Barta's bound for the Heisenberg model on a 12-site fragment of the square lattice

For 12 spins 1/2, H = Σ Sᵢ·Sⱼ over 15 bonds: 1–2, 1–3, 2–4, 3–4, 3–6, 4–7, 5–6, 6–7, 6–9, 7–8, 7–10, 9–10, 9–11, 10–12, 11–12. Bound the lowest energy E with total Sᶻ = 0, and the step from E to the lowest energy with Sᶻ = 1.

Bounds are rounded outwards (lower ones down, upper ones up) unless marked “about”. Errors and the step's range come from the printed bounds.

Rotating the sublattice {1,4,6,8,10,11} by π about z (Marshall) makes every exchange element −1/2, so E ≥ min Hψ/ψ for any ψ > 0 on the 924 configurations with 6 spins down. By Lieb–Mattis the ground state has spin (6 − 6)/2 = 0, so E is its energy. If a counts antiparallel bonds, ψ = 1 has Hψ/ψ = 3.75 − a. As a is at most 15 and averages 15×2×6×6/(12×11) = 90/11, −11.25 ≤ E ≤ −4.431.

Take ψ = tᵃ with t = 1.26. Exchanging an antiparallel bond's spins adds −½t^(the change in a) to the diagonal energy. The worst configuration at each a:
a | configurations | down spins of the worst | Hψ/ψ
15 | 2 | {1,4,6,8,10,11} | −3.75 − ½(2t⁻² + 6t⁻³ + 2t⁻⁴ + 4t⁻⁵ + t⁻⁶) ≥ −7.032
13 | 10 | {2,3,5,7,10,11} | −2.75 − ½(1 + 4t⁻¹ + 3t⁻² + 4t⁻³ + t⁻⁴) ≥ −6.981
12 | 24 | {2,3,6,7,10,11} | −2.25 − ½(2t + 4t⁻¹ + 4t⁻² + 2t⁻³) ≥ −6.857
11 | 48 | {1,4,5,7,10,11} | −1.75 − ½(t² + 2t + 2 + 4t⁻¹ + 2t⁻²) ≥ −7.021
10 | 114 | {1,4,5,7,9,10} | −1.25 − ½(t³ + 2t + 2 + 4t⁻¹ + t⁻²) ≥ −6.413
9 | 184 | {2,3,6,8,9,11} | −0.75 − ½(t⁴ + 2t² + 2t + 1 + 2t⁻¹ + t⁻²) ≥ −6.467
8 | 212 | {1,2,6,7,9,10} | −0.25 − ½(2t³ + 6t) ≥ −6.031
7 | 182 | {1,3,6,8,9,11} | 0.25 − ½(2t⁴ + 3t² + 2t) ≥ −5.912
6 | 94 | {3,4,6,7,9,10} | 0.75 − ½(6t³) ≥ −5.252
5 | 42 | {1,3,5,6,9,11} | 1.25 − ½(t⁶ + 2t⁴ + 2t²) ≥ −4.859
4 | 8 | {3…8} | 1.75 − ½(2t⁵ + 2t³) ≥ −3.427
3 | 4 | {1…6} | 2.25 − ½(2t³ + t²) ≥ −0.545
So E ≥ −7.032. Raising t worsens the row a = 11, and lowering it a = 15. Numerically, those values of a hold 14% and 16% of the true state's weight.

For comparison, H is the sum of the stars of 1, 2, 3 and 4 bonds around {1,4,6,8,10,11}, with the minima −(1 + 2)/4, −(2 + 2)/4, −(3 + 2)/4 and −(4 + 2)/4, so E ≥ −0.75 − 2×1 − 2×1.25 − 1.5 = −6.75.

The eigenvector certifies −6.09790 ≤ E ≤ −6.09789. Barta's and Rayleigh's bounds, each optimized, with parameters counted after symmetry and errors relative to that upper end:
  tᵃ (1 parameter): −7.021 (15%) and −5.730 (6.0%)
  a factor per bond (6 parameters): −6.469 (6.1%) and −5.874 (3.7%)
  + pairs at distance 2 (12 parameters): −6.335 (3.9%) and −6.074 (0.39%)
  + all pairs (18 parameters): −6.276 (2.9%) and −6.082 (0.26%)
Rayleigh's best t is about 1.452, and at its unrounded value Barta's bound is about −10.0.

With 5 spins down, such functions give [−5.891, −5.699]. So by them alone the singlet–triplet gap lies between −5.891 + 6.082 = 0.191 and −5.699 + 6.276 = 0.577. That sector's eigenvector certifies [−5.71180, −5.71179], and the two eigenvectors narrow the difference to [0.38609, 0.38611].